Choosing moments to bound the energy of a seven-site cluster with 13 bonds in the Hubbard model

The seven sites have one orbital each, and the 13 bonds are 1–2–…–7, 1–4, 1–5, 1–6, 2–5, 3–5, 3–6 and 4–7. The Hamiltonian is H = −t Σ hᵢⱼ + U Σ nᵢ↑nᵢ↓, where hᵢⱼ = Σσ (c†ᵢσ cⱼσ + h.c.) hops along a bond. Here t = 1 and U = 12, so energies are in units of t.

E₀ is the lowest energy of this finite lattice model with five electrons. Which of 11 families of constraints raise a lower bound on it most?

Bounds are rounded outwards (lower ones down, upper ones up), and in the table of candidates, shares between 1.5% and 2% are rounded down. Unless stated otherwise, gaps and percentages come from the printed numbers.

The one-electron levels are −3.909, −0.858, 0 (twice), 0.639, 1.339 and 2.790, so five free electrons leave an open shell, with one in the two orbitals at 0, at a total of −9.53. With the interaction, the best determinant found, with Sᶻ = 3/2, gives E₀ ≤ −4.743, and a Lanczos vector of spin 1/2 over 735 determinants gives E₀ ≤ −5.966. Their difference, 1.223, serves as the correlation energy.

A ground state chosen with total Sᶻ = ½ makes the matrix ⟨A†B⟩ positive semidefinite for A, B in any list of operators, and has ⟨A†(Σnᵢ − 5)⟩ = ⟨A†(Sᶻ − ½)⟩ = 0, so the least ⟨H⟩ under these conditions is a lower bound. The first list has 1, cᵢσ, nᵢ, nᵢ↑nᵢ↓, cᵢ↑cᵢ↓, the spins Sᵢ and their adjoints. Averaging over the four permutations of the sites that preserve H leaves 165 unknown moments, and the bound is −9.532. No state has the optimal moments found. They make site 7 empty, single and double with probabilities p₀ = 0.000, p₁ = 1.000 and p₂ = 0.000, for which Cauchy–Schwarz limits √(⟨h₄₇⟩² + ⟨h₆₇⟩²) to √(8p₁)(√p₀ + √p₂) = 0.00, yet they have √(1.132² + 1.132²) = 1.60.

At site 2 the equations of motion are
  [c₂↑, H] = −c₁↑ − c₃↑ − c₅↑ + 12n₂↓c₂↑,
  [n₂↓c₂↑, H] = 12n₂↓c₂↑ − (n₂↓c₁↑ − S⁻₂c₁↓ + c†₁↓c₂↑c₂↓) − (n₂↓c₃↑ − S⁻₂c₃↓ + c†₃↓c₂↑c₂↓) − (n₂↓c₅↑ − S⁻₂c₅↓ + c†₅↓c₂↑c₂↓).
They suggest some of these 11 candidates, each taken together with adjoints, spin-rotated images and i ↔ j:
- Hubbard operators: nᵢ↓cᵢ↑ on the 7 sites
- hops: Σσ c†ᵢσ cⱼσ on the 13 bonds
- singlet pairs: cᵢ↑cⱼ↓ − cᵢ↓cⱼ↑ on the 13 bonds
- spin-dressed electrons: Sᶻᵢcⱼ↑ + S⁻ᵢcⱼ↓ on the 13 bonds
- charge-dressed electrons: nᵢcⱼ↑ on the 13 bonds
- pair-dressed holes: c†ⱼ↓cᵢ↑cᵢ↓ on the 13 bonds
- spin-3/2 operators: S⁺ᵢcⱼ↓ on the 13 bonds
- distant spin dressings: Sᶻᵢcₖ↑ + S⁻ᵢcₖ↓ on the 7 pairs i, k two bonds apart
- distant charge dressings: nᵢcₖ↑ on the 7 pairs i, k two bonds apart
- two-site density matrices: ρ ⪰ 0 on the 13 bonds
- stationarity conditions: ⟨[H, A†B]⟩ = 0, true of any eigenstate, for A and B of the form cᵢ↑ or nᵢ↓cᵢ↑

Each round tries every candidate left. The table gives the share of the remaining gap that it closes, and the best is kept. A row ends when its family is kept. We stop after six rounds. Figures for sets whose bounds aren't printed use unrounded values.

candidate | round 1 | round 2 | round 3 | round 4 | round 5 | round 6
Hubbard operators | 62%
hops | 8% | 0% | 1% | 1% | 1% | 0.1%
singlet pairs | 10% | 0% | 0% | <0.1% | 0% | 0%
spin-dressed electrons | 0% | 55%
charge-dressed electrons | 4% | 16% | 13% | 22%
pair-dressed holes | 32% | 5% | 8% | 8% | 11% | 12%
spin-3/2 operators | 0% | 2% | 17% | 5% | 5% | 5%
distant spin dressings | 0% | 52% | 44%
distant charge dressings | <0.1% | 16% | 5% | 11% | 17%
two-site density matrices | 23% | 16% | 1% | 1.5% | <0.1% | 0%
stationarity conditions | 0% | 5% | 1.5% | 1% | 1% | 1%

round | added | moments | largest block | seconds for the kept set | E₀ ≥ | gap/correlation energy
1 | Hubbard operators | 233 | 14 | 0.09 | −7.323 | 111%
2 | spin-dressed electrons | 627 | 22 | 0.3 | −6.582 | 50%
3 | distant spin dressings | 997 | 30 | 1.3 | −6.311 | 28%
4 | charge-dressed electrons | 1616 | 42 | 4.6 | −6.236 | 22%
5 | distant charge dressings | 1881 | 47 | 6.9 | −6.191 | 18%
6 | pair-dressed holes | 2712 | 59 | 13 | −6.164 | 16%

The spin-dressed electrons work together with the Hubbard operators: they raise the bound by under 0.001 in round 1, but by 0.741 in round 2. Once the Hubbard operators are in, the gain from pair-dressed holes falls from 1.140 to 0.074. Leaving one family out of the final set multiplies its gap by 6.2 (Hubbard operators), 1.91 (spin-dressed electrons), 2.2 (distant spin dressings), 1.33 (charge-dressed electrons), 1.22 (distant charge dressings) and 1.14 (pair-dressed holes).

Here are some uncertified moments of the optima found, beside the symmetry-averaged trial state's. Spin correlations are left out where the energy needn't fix them yet.

moment | round 1 | round 2 | round 6 | trial state
⟨n₁⟩ | 0.771 | 0.739 | 0.766 | 0.805
⟨n₂⟩ | 0.634 | 0.735 | 0.723 | 0.802
⟨n₄⟩ | 0.800 | 0.744 | 0.709 | 0.591
⟨n₅⟩ | 0.504 | 0.536 | 0.573 | 0.622
⟨n₇⟩ | 0.722 | 0.764 | 0.755 | 0.784
⟨n₁↑n₁↓⟩ | 0.011 | 0.012 | 0.014 | 0.016
⟨n₂↑n₂↓⟩ | 0.007 | 0.010 | 0.010 | 0.013
⟨n₄↑n₄↓⟩ | 0.010 | 0.010 | 0.010 | 0.007
⟨n₅↑n₅↓⟩ | 0.012 | 0.012 | 0.015 | 0.017
⟨n₇↑n₇↓⟩ | 0.003 | 0.006 | 0.006 | 0.011
⟨h₁₂⟩ | 0.664 | 0.557 | 0.517 | 0.472
⟨h₁₄⟩ | 0.467 | 0.440 | 0.408 | 0.404
⟨h₁₅⟩ | 0.763 | 0.719 | 0.656 | 0.641
⟨h₂₅⟩ | 0.761 | 0.714 | 0.754 | 0.726
⟨h₄₅⟩ | 0.534 | 0.535 | 0.539 | 0.529
⟨h₄₇⟩ | 0.772 | 0.672 | 0.641 | 0.684
⟨S₁·S₂⟩ | – | −0.123 | −0.087 | −0.088
⟨S₁·S₄⟩ | – | −0.139 | −0.050 | −0.038
⟨S₁·S₅⟩ | – | −0.110 | −0.125 | −0.147
⟨S₂·S₅⟩ | – | −0.121 | −0.130 | −0.171
⟨S₄·S₅⟩ | – | −0.060 | −0.055 | −0.048
⟨S₄·S₇⟩ | – | −0.106 | −0.082 | −0.142

With the multipliers checked in interval arithmetic, the families kept give −6.164 ≤ E₀ ≤ −5.966. For other values of U, here is the bracket with the first list and Hubbard operators, and the share of it that one more family closes.

U | −8 | −2 | 1 | 2 | 4 | 8 | 16
E₀ ≤ | −21.057 | −11.649 | −8.780 | −8.186 | −7.345 | −6.429 | −5.695
E₀ ≥ | −22.631 | −12.127 | −8.885 | −8.523 | −8.127 | −7.639 | −7.107
hops | 0% | 0% | 0% | 0% | 0% | 0% | 0%
singlet pairs | 0% | 0% | 0% | 0% | 0% | 0% | 0%
spin-dressed electrons | 9% | 10% | 54% | 59% | 59% | 56% | 53%
charge-dressed electrons | 26% | 25% | 26% | 18% | 15% | 16% | 16%
pair-dressed holes | 18% | 16% | 13% | 9% | 7% | 6% | 5%
spin-3/2 operators | 4% | 2% | 6% | 4% | 4% | 3% | 2%
distant spin dressings | 17% | 29% | 59% | 59% | 57% | 55% | 50%
distant charge dressings | 23% | 29% | 26% | 17% | 15% | 15% | 16%
two-site density matrices | 10% | 4% | 2% | 4% | 10% | 15% | 17%
stationarity conditions | 4% | 2% | 1% | 3% | 5% | 5% | 5%